Counting the levels of SH¹⁶⁺ under −4.5 at R = 1

An electron in ℝ³ has H = −½Δ − 16/r_A − 1/r_B in atomic units, with A and B fixed 1 apart. How many states, not counting spin, lie below E = −4.5?

Intervals for energies are rounded outwards (lower ends down, upper ends up). The percentage comes from the printed numbers.

The united atom, of charge 17, has n < 17/3 there, or 1 + 4 + 9 + 16 + 25 = 55 states. The classical phase space holds 59.8. None of this is a proof.

With ξ = r_A+r_B, η = r_B−r_A and axial angular momentum ±m, 2r_Ar_B(H + 4.5) splits into
X = −∂(ξ²−1)∂ + m²/(ξ²−1) + 2.25(ξ²−1) − 17ξ and Y = −∂(1−η²)∂ + m²/(1−η²) + 2.25(1−η²) − 15η.
Its positive prefactor keeps the number of negative directions, so each pair of eigenvalues with αᵢ + βⱼ < 0 is one level under −4.5, whose united-atom name has l = j+m and n = i+l+1. On Laguerre and Legendre series X and Y are diagonal plus squares. Dropping all squares gives αᵢ ≥ 3(2i+m+1) − m²/4 − 391/9 and βⱼ ≥ l(l+1) − 15. Keeping the squares among the first N and L coefficients raises these floors, and setting the other coefficients to zero gives ceilings. That brackets the number of levels at each m:
N | L | m=0 | m=1 | m=2 | m=3 | m=4 | m≥5 | states | time
0 | 0 | 0–50 | 0–36 | 0–27 | 0–18 | 0–9 | 0–5 | 0–240 | 1 ms
2 | 3 | 5–42 | 5–29 | 5–18 | 3–10 | 1–3 | 0 | 33–162 | 8 ms
3 | 5 | 11–33 | 9–20 | 6–11 | 3–4 | 1 | 0 | 49–105 | 10 ms
4 | 7 | 14–25 | 10–15 | 6–8 | 3 | 1 | 0 | 54–79 | 10 ms
5 | 9 | 15–22 | 10–13 | 6–7 | 3 | 1 | 0 | 55–70 | 20 ms
6 | 12 | 15–19 | 10–11 | 6 | 3 | 1 | 0 | 55–61 | 20 ms
8 | 16 | 15–16 | 10 | 6 | 3 | 1 | 0 | 55–56 | 30 ms
12 | 22 | 15 | 10 | 6 | 3 | 1 | 0 | 55 | 40 ms

Here are the eigenvalues, each certified to a unit in its last place, and the last β with which each α has a negative sum. All of them grow with m, so the first empty m ends the list.
m = 0: α = −29.0, −20.6, −14.4, −6.8, 3.3, 15.2, …; β = −9.4, 1.3, 9.7, 15.8, 22.6, 32.1, …. −29.0 pairs up to 22.6 (1sσ to 5gσ); −20.6 pairs up to 15.8 (2sσ to 5fσ); −14.4 pairs up to 9.7 (3sσ to 5dσ); −6.8 pairs up to 1.3 (4sσ, 5pσ); 3.3 pairs up to −9.4 (5sσ).
m = 1: α = −28.8, −19.9, −11.9, −2.6, 8.6, …; β = −3.3, 6.5, 14.5, 22.4, 32.0, …. −28.8 pairs up to 22.4 (2pπ to 5gπ); −19.9 pairs up to 14.5 (3pπ to 5fπ); −11.9 pairs up to 6.5 (4pπ, 5dπ); −2.6 pairs up to −3.3 (5pπ).
m = 2: α = −28.4, −18.7, −9.2, 1.4, …; β = 3.3, 12.8, 21.8, 31.8, …. −28.4 pairs up to 21.8 (3dδ to 5gδ); −18.7 pairs up to 12.8 (4dδ, 5fδ); −9.2 pairs up to 3.3 (5dδ).
m = 3: α = −27.8, −17.3, −6.6, …; β = 11.0, 21.0, 31.5, …. −27.8 pairs up to 21.0 (4fφ, 5gφ); −17.3 pairs up to 11.0 (5fφ).
m = 4: α = −27.0, −15.7, …; β = 20.0, 31.1, …. −27.0 pairs up to 20.0 (5gγ).
m = 5: α = −26.1, …; β = 30.6, …. No sum is negative.
That makes exactly 15 + 2×(10 + 6 + 3 + 1) = 55 states.

The last level in is 5sσ, in [−5.48, −5.47], and the first out is 6fσ, in [−4.17, −4.16]. Phase space was 8.7% too high.

At R = 2, X's last terms become 9(ξ²−1) − 34ξ, and Y's 9(1−η²) − 30η.
m = 0: α = −36.8, −29.3, −18.6, −4.6, 12.1, 31.0, …; β = −20.9, −3.6, 11.2, 22.8, 30.5, 38.3, …. −36.8 pairs up to 30.5 (1sσ to 5gσ); −29.3 pairs up to 22.8 (2sσ to 5fσ); −18.6 pairs up to 11.2 (3sσ to 5dσ); −4.6 pairs up to −3.6 (4sσ, 5pσ); 12.1 pairs up to −20.9 (5sσ).
m = 1: α = −35.6, −25.3, −12.6, 2.9, 20.8, …; β = −11.5, 4.7, 18.1, 28.7, 38.0, …. −35.6 pairs up to 28.7 (2pπ to 5gπ); −25.3 pairs up to 18.1 (3pπ to 5fπ); −12.6 pairs up to 4.7 (4pπ, 5dπ); 2.9 pairs up to −11.5 (5pπ).
m = 2: α = −33.6, −21.3, −6.7, 10.2, …; β = −1.6, 13.5, 26.1, 37.2, …. −33.6 pairs up to 26.1 (3dδ to 5gδ); −21.3 pairs up to 13.5 (4dδ, 5fδ); −6.7 pairs up to −1.6 (5dδ).
m = 3: α = −31.2, −17.0, −0.9, …; β = 8.8, 23.2, 35.9, …. −31.2 pairs up to 23.2 (4fφ, 5gφ); −17.0 pairs up to 8.8 (5fφ).
m = 4: α = −28.4, −12.7, …; β = 20.0, 34.3, …. −28.4 pairs up to 20.0 (5gγ).
m = 5: α = −25.4, …; β = 32.3, …. No sum is negative.
That makes exactly 15 + 2×(10 + 6 + 3 + 1) = 55 states.

At R = 4, X's last terms become 36(ξ²−1) − 68ξ, and Y's 36(1−η²) − 60η.
m = 0: α = −62.0, −45.2, −23.3, 2.3, 31.2, 62.9, …; β = −44.5, −14.8, 11.8, 34.7, 52.9, 62.6, …. −62.0 pairs up to 52.9 (1sσ to 5gσ); −45.2 pairs up to 34.7 (2sσ to 5fσ); −23.3 pairs up to 11.8 (3sσ to 5dσ); 2.3 pairs up to −14.8 (4sσ, 5pσ); 31.2 pairs up to −44.5 (5sσ).
m = 1: α = −55.1, −35.4, −11.5, 15.9, 46.3, …; β = −28.9, −0.6, 24.3, 45.2, 60.5, …. −55.1 pairs up to 45.2 (2pπ to 5gπ); −35.4 pairs up to 24.3 (3pπ to 5fπ); −11.5 pairs up to −0.6 (4pπ, 5dπ); 15.9 pairs up to −28.9 (5pπ).
m = 2: α = −47.7, −25.5, 0.3, 29.3, …; β = −12.9, 13.8, 37.1, 55.9, …. −47.7 pairs up to 37.1 (3dδ to 5gδ); −25.5 pairs up to 13.8 (4dδ, 5fδ); 0.3 pairs up to −12.9 (5dδ).
m = 3: α = −40.0, −15.6, 12.1, …; β = 3.4, 28.6, 50.3, …. −40.0 pairs up to 28.6 (4fφ, 5gφ); −15.6 pairs up to 3.4 (5fφ).
m = 4: α = −31.9, −5.6, …; β = 20.0, 43.9, …. −31.9 pairs up to 20.0 (5gγ).
m = 5: α = −23.7, …; β = 37.1, …. No sum is negative.
That makes exactly 15 + 2×(10 + 6 + 3 + 1) = 55 states.